The saturation field of the spin-(½, 2) Heisenberg two-leg ladder

Each cell n ∈ ℤ has spins aₙ and bₙ of lengths ½ and 2 (ħ = 1), and

H = H₀ − h Sᶻ_total, with H₀ = Σₙ [aₙ·aₙ₊₁ + bₙ·bₙ₊₁ − aₙ·bₙ].

Bracket h_sat, the least h at which the polarized state is a ground state.

Bounds are rounded outwards (lower ones down, upper ones up), but values after ≈ are rounded to the nearest.

The polarized state has ⟨H₀⟩ = 1/4 + 4 − 1 = 3.25 per cell. A magnon (one spin lowered by a step) of momentum k costs an eigenvalue of h + T, where the Hermitian matrix T has

T_aa = 1 + cos k, T_bb = −3.5 + 4 cos k, T_ab = −1.

With u = cos k, det(h + T) = h² + 5uh − 2.5h + 4u² + 0.5u − 4.5. This is h(h + 2.5) at k = 0 and h² − 7.5h − 1 at k = π. Over all k, the largest root in h occurs at k = π. Below it a magnon lowers the energy, so h_sat ≥ h₁ = (15 + √241)/4 ≈ 7.63104.

For each spin let ν = s − Sᶻ and β = S⁺/√(2s). Then, summing the quadratic form over sites, H = const + β†(h + T)β + V, with

V = Σₙ [ν(aₙ)ν(aₙ₊₁) + ν(bₙ)ν(bₙ₊₁) − ν(aₙ)ν(bₙ) + (h − 3.5) ν(bₙ)(ν(bₙ) − 1)/4].

Magnons attract through ν(aₙ)ν(bₙ), so h₁ might not suffice.

From above, H is the sum of the translates of

K = a₁·a₂ + b₁·b₂ − (1/2) (a₁·b₁ + a₂·b₂) − h[(1/2) (aᶻ₁ + aᶻ₂ + bᶻ₁ + bᶻ₂)],

whose polarized state lies below all its states with 1, 2, 3 and 4 magnons beyond h ≈ 7.631044, 6.663, 5.732 and 4.905 respectively (no larger number needs more than the highest of these), so h_sat ≤ 7.63105.

So 7.63104 ≤ h_sat ≤ 7.63105, which is within 0.00001 of h₁.

With coupling g on aₙ·bₙ, the cluster b₁…a₄ confirms each h₁ as h_sat to 0.00001:

g | h₁ | reached at
−0.25 | (75 + √2617)/16 ≈ 7.8848 | k = π
−0.5 | (35 + √745)/8 ≈ 7.7868 | k = π
−1.5 | (25 + 3√137)/8 ≈ 7.5143 | k = π
−2 | (5 + √97)/2 ≈ 7.4244 | k = π
−3 | (5 + 3√65)/4 ≈ 7.2967 | k = π